The bottom of a frustrated band on an infinite decorated chain of four sites per cell

The operator cᵢ† puts a particle on site i. H is the sum of h over all shifts of the site numbers by multiples of 4. Enclose the lowest one-particle energy E₀ for
  (a) h = (c₁†c₂ − c₁†c₃ + c₁†c₅ − 2c₂†c₄ − 2c₂†c₅ + c₂†c₆ − 2c₄†c₆ + h.c.)
  (b) h = (−c₁†c₂ − c₁†c₃ + 2c₁†c₅ − c₂†c₄ − c₂†c₅ − c₂†c₆ − c₄†c₆ + h.c.) + c₁†c₁ − c₂†c₂ + c₃†c₃ − c₄†c₄
  (c) h = (c₁†c₂ − c₁†c₃ − c₁†c₅ − c₂†c₄ + c₂†c₅ − c₂†c₆ + c₄†c₆ + h.c.) + 2c₂†c₂ + 2c₃†c₃ + 2c₄†c₄
  (d) h = (2c₁†c₂ − c₁†c₃ − c₁†c₅ + 2c₂†c₄ − c₂†c₅ − c₂†c₆ − c₄†c₆ + h.c.) + c₁†c₁ + 2c₄†c₄

Bounds are rounded outwards (lower ones down, upper ones up). Percentages come from the rounded numbers as printed.

(a) For amplitudes that gain a phase z = exp(ik) per cell, H becomes
  [z + z⁻¹, 1 − 2z⁻¹, −1, 0]
  [1 − 2z, z + z⁻¹, 0, −2 − 2z⁻¹]
  [−1, 0, 0, 0]
  [0, −2 − 2z, 0, 0]
Making every hopping negative can only lower E₀, as replacing ψ by |ψ| shows. The least ratio Hψ/ψ of any positive ψ is then a lower bound (Barta). With all hoppings negative and z = 1, (6, 9, 1, 6) goes to (−40, −60, −6, −36), so E₀ ≥ −20/3 ≥ −6.67.

With the true signs, and x = cos k in [−1, 1], the leading minors of H + 5.1 are
  2x + 5.1 ≥ 3.1, least at x = −1
  4x² + 24.4x + 21.01 ≥ 0.61, least at x = −1
  20.4x² + 122.44x + 102.051 ≥ 0.011, least at x = −1
  22.44x² + 342.764x + 320.3801 ≥ 0.0561, least at x = −1
The last is never negative and the others are positive, so by Sylvester's criterion E₀ ≥ −5.1. But det(H + 5) = 20x² + 318x + 283 is −15 at x = −1, so a level lies below −5.

Hence −5.1 ≤ E₀ ≤ −5, a gap of 2.0% of the upper bound's depth below the spectrum's mean (at 0). Numerically (uncertified) E₀ ≈ −5.0996, so the upper bound has over 99% of the slack.

(b) Now H(z) is
  [1 + 2z + 2z⁻¹, −1 − z⁻¹, −1, 0]
  [−1 − z, −1 − z − z⁻¹, 0, −1 − z⁻¹]
  [−1, 0, 1, 0]
  [0, −1 − z, 0, −1]
With all hoppings negative and z = 1, (5, 6, 1, 3) goes to (−28, −34, −4, −15), so E₀ ≥ −17/3 ≥ −5.67.

With the true signs, the leading minors of H + 4.6 are
  4x + 5.6 ≥ 1.6, least at x = −1
  −8x² + 1.2x + 18.16 ≥ 8.96, least at x = −1
  −44.8x² + 8.72x + 98.096 ≥ 44.576, least at x = −1
  −206.08x² − 74.128x + 292.4256 ≥ 12.2176, least at x = 1
So E₀ ≥ −4.6. But det(H + 4.5) = −198x² − 76.25x + 261.3125 is −12.9375 at x = 1, so a level lies below −4.5.

Hence −4.6 ≤ E₀ ≤ −4.5, a gap of 2.2% of the upper bound's depth below the spectrum's mean (at 0). Numerically E₀ ≈ −4.5527, so the upper bound has 53% of the slack.

(c) Now H(z) is
  [−z − z⁻¹, 1 + z⁻¹, −1, 0]
  [1 + z, 2 − z − z⁻¹, 0, −1 + z⁻¹]
  [−1, 0, 2, 0]
  [0, −1 + z, 0, 2]
With all hoppings negative and z = 1, (7, 5, 2, 2) goes to (−26, −18, −3, −6), so E₀ ≥ −26/7 ≥ −3.72.

With the true signs, the leading minors of H + 3.4 are
  −2x + 3.4 ≥ 1.4, least at x = 1
  4x² − 19.6x + 16.36 ≥ 0.76, least at x = 1
  21.6x² − 103.84x + 82.944 ≥ 0.704, least at x = 1
  95.04x² − 504.416x + 413.1776 ≥ 3.8016, least at x = 1
So E₀ ≥ −3.4. But det(H + 3.3) = 91.16x² − 474.548x + 374.0441 is −9.3439 at x = 1, so a level lies below −3.3.

Hence −3.4 ≤ E₀ ≤ −3.3, a gap of 2.1% of the upper bound's depth below the spectrum's mean (at 3/2). Numerically E₀ ≈ −3.3723, so the upper bound has 72% of the slack.

(d) Now H(z) is
  [1 − z − z⁻¹, 2 − z⁻¹, −1, 0]
  [2 − z, −z − z⁻¹, 0, 2 − z⁻¹]
  [−1, 0, 0, 0]
  [0, 2 − z, 0, 2]
With all hoppings negative and z = 1, (5, 7, 1, 3) goes to (−27, −38, −5, −15), so E₀ ≥ −38/7 ≥ −5.43.

With the true signs, the leading minors of H + 2.9 are
  −2x + 3.9 ≥ 1.9, least at x = 1
  4x² − 9.6x + 6.31 ≥ 0.71, least at x = 1
  11.6x² − 25.84x + 15.399 ≥ 1.159, least at x = 1
  33.64x² − 56.376x + 23.9051 ≥ 0.2855, least at x ≈ 0.838
So E₀ ≥ −2.9. But det(H + 2.8) = 31.36x² − 47.488x + 14.1616 is −3.7584 at x = 0.8, so a level lies below −2.8.

Hence −2.9 ≤ E₀ ≤ −2.8, a gap of 2.8% of the upper bound's depth below the spectrum's mean (at 3/4). Numerically E₀ ≈ −2.8933, so the upper bound has 93% of the slack.